The one-dimensional exponential model of C⁴⁺

Two electrons on a continuous line repel by w(r) = exp(−r/3), in atomic units. A nucleus of charge 6 attracts each with v(x) = −6 exp(−|x|/3). E is the lowest singlet, and E′ the second singlet.

Bounds, including those on v and orbital energies, are rounded outwards (lower ones down, upper ones up). Gaps come from the printed numbers.

Cutting the line at ±6 with Neumann conditions can only lower E, and v ≥ −0.813 outside. With one or two electrons out there, their repulsion dropped and the rest bounded as below, the energy is at least −4.814 − 0.813 = −5.627 or −2 × 0.813 = −1.626. So a lower bound for |x| < 6 holds on the whole line, up to −5.627.

At the nucleus, v(0) = −6. Inside the cuts, orbitals 1 to 3 have energies of at least −4.814, −3.435, −2.644. Dropping w gives E ≥ −2 × 4.814 = −9.628.

A preliminary trial state gives E ≤ −8.82. Bazley's inequality w ≥ P[P(w + c)⁻¹P]⁻¹P − c holds for any projection P and shift c > 0. If P keeps the orbital products with energy under the cutoff −8.82 + c, all others stay at or above −8.82, and a finite matrix gives the bound. For the orbitals (1,1) alone, ⟨w⟩ ≈ 0.812 would become 1/0.7699 − 0.5 ≈ 0.799 at c = 0.5. The cutoff −8.32 keeps one singlet and gives −8.829. The best trial state's main configurations in the first eight orbitals have these uncertified weights.
orbitals | energy | in that matrix's lowest state | in the best trial state
(1,1) | −2 × 4.814 = −9.628 | 1.0000 | 0.9975
(1,3) | −4.814 − 2.644 = −7.458 | left out | 0.0016
(2,2) | −2 × 3.435 = −6.870 | left out | 0.0007
all others | – | under 0.0005 | 0.0002

Rayleigh–Ritz with walls at ±6 gives upper bounds, and gaps are relative to w's effect, 0.807.
c | cutoff | Neumann states | lower | upper | gap | time
0.5 | −8.32 | 1 | −8.829 | −8.814 | 1.9% | 30 ms
1.5 | −7.32 | 3 | −8.8226 | −8.8179 | 0.58% | 30 ms
3 | −5.82 | 8 | −8.8213 | −8.8201 | 0.15% | 30 ms
5 | −3.82 | 22 | −8.82100 | −8.82068 | 0.040% | 30 ms
10 | 1.18 | 83 | −8.820905 | −8.820844 | 0.0076% | 30 ms
30 | 21.18 | 325 | −8.8208832 | −8.8208773 | 0.00073% | 0.12 s
So −8.8208832 ≤ E ≤ −8.8208773. Removing one electron leaves C⁵⁺ in [−4.81370, −4.81368], costing 4.0071773 to 4.0072032.

The same method encloses the other state.
state | bound without w (inside the cuts) | main orbitals and weight | lower | upper | minus E
second singlet | −8.249 | (1,2), 99% | −7.5011993 | −7.5011933 | [1.3196780, 1.3196899]

Heavier nuclei give:
nuclear charge | E | E′ − E
7 | [−10.54374, −10.54372] | [1.48910, 1.48914]
8 | [−12.28037, −12.28036] | [1.65046, 1.65048]
10 | [−15.78593, −15.78591] | [1.95430, 1.95434]